Finite-size gap criteria for a 5-state chain with a matrix-product ground state

On an infinite chain with the states |0⟩, |1⟩, |2⟩, |3⟩, |4⟩, Ω has amplitudes ⋯A(s₁)A(s₂)⋯, where
A(0) = [[0,0,0], [1,0,0], [0,1,0]]
A(1) = [[0,0,1], [0,0,0], [0,0,0]]
A(2) = [[0,0,0], [0,0,0], [1,0,0]]
A(3) = [[0,2,0], [0,0,2], [0,0,0]]
A(4) = [[2,0,0], [0,1,0], [0,0,1]]
In H = Σhᵢ, each h projects 2 adjacent sites on the kernel of their density matrix in Ω. Bound the bulk gap Δ.

All bounds are rounded outwards (lower ones down, upper ones up). The percentage width comes from the printed bounds, as does the percentage after “at least”, which is rounded down.

The entries of A(s₁)A(s₂) give the 2-site states that occur in Ω:
(1,1): |12⟩ + 2|30⟩ + 4|44⟩
(1,2): |10⟩ + 2|34⟩ + 4|43⟩
(1,3): |14⟩ + 4|33⟩ + 2|41⟩
(2,1): 2|04⟩ + 2|32⟩ + |40⟩
(2,2): 2|03⟩ + 2|30⟩ + |44⟩
(2,3): |01⟩ + 2|34⟩ + 2|43⟩
(3,1): |00⟩ + 2|24⟩ + |42⟩
(3,2): |04⟩ + 2|23⟩ + |40⟩
(3,3): 2|03⟩ + |21⟩ + |44⟩
They span 9 of 25 dimensions. Products of length 2 span all 3×3 matrices and 3 sites have exactly 9 zero-energy states. So on any longer stretch those differ only by their end indices, and Ω is the infinite chain's only one. The range of h is the orthogonal complement, spanned by these orthogonal vectors (squared norms in brackets):
φ₁ = |02⟩ (1); φ₂ = |11⟩ (1); φ₃ = |13⟩ (1); φ₄ = |20⟩ (1); φ₅ = |22⟩ (1); φ₆ = |31⟩ (1)
φ₇ = |00⟩ − |42⟩ (2); φ₈ = |00⟩ − |24⟩ + |42⟩ (3)
φ₉ = 2|10⟩ + |34⟩ − |43⟩ (6); φ₁₀ = 4|01⟩ + 2|10⟩ − 3|34⟩ + |43⟩ (30)
φ₁₁ = |03⟩ + 2|12⟩ − 2|21⟩ − |30⟩ (10); φ₁₂ = 7|03⟩ − 46|12⟩ − 34|21⟩ − 17|30⟩ + 20|44⟩ (4010)
φ₁₃ = |23⟩ + |32⟩ − 2|40⟩ (6); φ₁₄ = 4|04⟩ − |23⟩ − 3|32⟩ − 2|40⟩ (30)
φ₁₅ = 2|14⟩ − |41⟩ (5); φ₁₆ = 4|14⟩ − 5|33⟩ + 8|41⟩ (105)

H² is H plus anticommutators, and only those of overlapping terms can be negative. Projectors obey {h₁,h₂} ≥ −c(h₁ + h₂), where c² is the largest eigenvalue x < 1 of h₁h₂. Its distinct blocks with such an x above 0, with the inner products of the unnormalized vectors:
φ₁|4⟩, φ₄|4⟩, φ₅|3⟩, φ₇|0⟩, φ₈|0⟩, φ₁₃|2⟩, φ₁₄|2⟩ against |4⟩φ₁, |4⟩φ₄, |3⟩φ₅, |0⟩φ₇, |0⟩φ₈, |2⟩φ₁₃, |2⟩φ₁₄: [[0,0,0,0,−1,0,0], [0,0,0,0,0,0,4], [0,0,0,0,0,1,−1], [0,−1,0,1,1,0,0], [0,1,0,1,1,2,2], [−2,0,1,0,0,1,−3], [−2,0,−3,−4,4,−1,3]]; (x − 1)⁴(72900x³ − 48519x² + 7236x − 256) = 0; x = 0.470
On the 19 states connected to |001⟩ h₁ and h₂ have ranks 10 and 10; x = 0.682
φ₄|0⟩, φ₅|4⟩, φ₇|2⟩, φ₈|2⟩ against |0⟩φ₁, |4⟩φ₅, |2⟩φ₇, |2⟩φ₈: [[0,0,1,1], [0,0,0,−1], [1,−1,0,0], [1,1,1,−1]]; (9x − 1)(x − 1)³ = 0; x = 1/9
On the 18 states connected to |003⟩ h₁ and h₂ have ranks 10 and 10; x = 0.738
On the 15 states connected to |004⟩ h₁ and h₂ have ranks 9 and 9; x = 0.637
φ₂|0⟩, φ₃|4⟩, φ₆|4⟩, φ₉|1⟩, φ₁₀|1⟩, φ₁₅|3⟩, φ₁₆|3⟩ against |0⟩φ₂, |4⟩φ₃, |4⟩φ₆, |1⟩φ₉, |1⟩φ₁₀, |3⟩φ₁₅, |3⟩φ₁₆: [[0,0,0,2,2,0,0], [0,0,0,1,−3,0,0], [0,0,0,0,0,2,4], [0,0,−1,0,8,−1,8], [4,0,1,0,8,3,−24], [0,−1,0,−2,2,0,0], [0,8,0,−4,4,0,25]]; (x − 1)⁴(893025x³ − 726489x² + 59616x − 256) = 0; x = 0.722
On the 15 states connected to |013⟩ h₁ and h₂ have ranks 9 and 9; x = 0.696
On the 18 states connected to |014⟩ h₁ and h₂ have ranks 10 and 10; x = 0.793
φ₂|4⟩, φ₃|3⟩, φ₁₅|1⟩, φ₁₆|1⟩ against |4⟩φ₂, |3⟩φ₆, |1⟩φ₁₅, |1⟩φ₁₆: [[0,0,2,4], [0,0,0,−5], [−1,0,−2,16], [8,−5,−4,32]]; (441x − 4)(x − 1)³ = 0; x = 4/441
So c ≤ 0.891: H² ≥ (1 − 2c)H has coefficient −0.782 and fails.

Finite-size criteria. Let εₘ be the least nonzero level of m consecutive terms. Here ε₄ ≥ 0.0967, so for weights wⱼ the translates of (Σwⱼhⱼ)² sum to at least ε₄(Σwⱼ)²H/4, by Cauchy–Schwarz. That sum counts the products of terms n apart with weight qₙ = Σwⱼwⱼ₊ₙ. Compared with q₁H², it lacks only products of commuting terms, which are ≥ 0, and h² = h bounds its excess.
Knabe's flat weights: w = (1, 1, 1, 1), q = (4, 3, 2, 1), so 3H² + H ≥ (4²/4)·0.0967H, which is empty unless ε₄ > 1/4.
Gosset and Mozgunov's j(m + 1 − j): w = (2, 3, 3, 2), q = (26, 21, 12, 4), so 21H² + 5H ≥ (10²/4)·0.0967H, which is empty unless ε₄ > 1/5.

The transfer map E(X) = ΣA(s)XA(s)ᵀ is [[4,4,1], [1,1,4], [1,1,1]] on X₁₁,X₂₂,X₃₃, [[2,4], [1,1]] on X₁₂,X₂₃ (likewise transposed) and 2 on X₁₃ (likewise transposed). From x²(x − 2)²(x − 6)(x² − 3x − 2)² = 0 its top eigenvalue is λ = 6, with left eigenvector L = diag(1, 1, 1) and right R = diag(7, 3, 2). The next in modulus is 3.56, so the correlation length is 1.92.

Upper bound. Superpose, with phases zˣ = e^(ikx), the states in which site x has B in place of A, where B(0) = 3e₃₁, B(1) = 0, B(2) = 0, B(3) = 4e₁₁ + 4e₃₃, B(4) = e₂₁ + 2e₃₂ in matrix units eᵢⱼ. A term of H feels only the copies with B under it, and each φ with N ≠ 0 contributes:
φ | N = ⟨φ|BA + zAB⟩ | tr(N†LNR)/‖φ‖²
φ₃ | 4ze₁₃ | 32
φ₆ | 4e₁₃ | 32
φ₉ | 8e₁₁ + (−2+4z)e₂₂ − 4ze₃₃ | 90 − 8 cos k
φ₁₀ | (−24+8z)e₁₁ + (2−12z)e₂₂ + (4+4z)e₃₃ | 2494/15 − (1384/15) cos k
φ₁₁ | −2ze₂₁ + 2e₃₂ | 4
φ₁₂ | (40−54z)e₂₁ + (14+40z)e₃₂ | 3700/401 − (2688/401) cos k
φ₁₃ | −2ze₃₁ | 14/3
φ₁₄ | (8−6z)e₃₁ | 70/3 − (112/5) cos k
φ₁₅ | 4ze₁₂ − e₂₃ | 10
φ₁₆ | (−40+8z)e₁₂ + (8−40z)e₂₃ | 1664/21 − (640/21) cos k
The sum 450.73 − 159.85 cos k, over λ²tr(LR) = 432, is the energy per site: 0.6733 at k = 0. Copies 0,1,2,3 sites apart overlap by 113/36, 127/216, 419/432, 0.518, and the Fourier sum of all overlaps is the squared norm per site, 1271/144. So Δ ≤ 0.0763. The single mode Σₓe^(ikx)(Oₓ − ⟨O⟩)Ω with O = |3⟩⟨4| and k = 0 gives 0.207. Optimizing B on 1, 2, 3 sites (36, 180, 900 parameters, 7 s) gives Δ ≤ 0.0753, 0.0653, 0.0643 at k = 0.

The lower bounds from each length follow, but no length makes a finite-size criterion positive. A semidefinite program also finds a γ for which H² − γH splits into positive m-term pieces and positive distant products, so Δ ≥ γ.
m | largest matrix | εₘ ≥ | unknowns in the program | γ | seconds
2 | 19 | 0.1092 | 21 | fails (≈ −0.51) | 0.05
3 | 85 | 0.1134 | 768 | 0.0189 | 1
4 | 381 | 0.0967 | – | not run | 0.6

So 0.0189 ≤ Δ ≤ 0.0643, a width of 71% of the upper bound. The level ε₄ exceeds Δ by at least 50%.

Multiplying A(0) by t and rebuilding h gives these brackets, from γ on 3 terms and B on 2 sites:
t | correlation length | Δ
1/3 | 1.23 | 0.000347 to 0.0226
1/2 | 1.39 | 0.0136 to 0.0413
1 | 1.92 | 0.0189 to 0.0653
2 | 2.50 | 0 to 0.0397
3 | 2.56 | 0 to 0.0154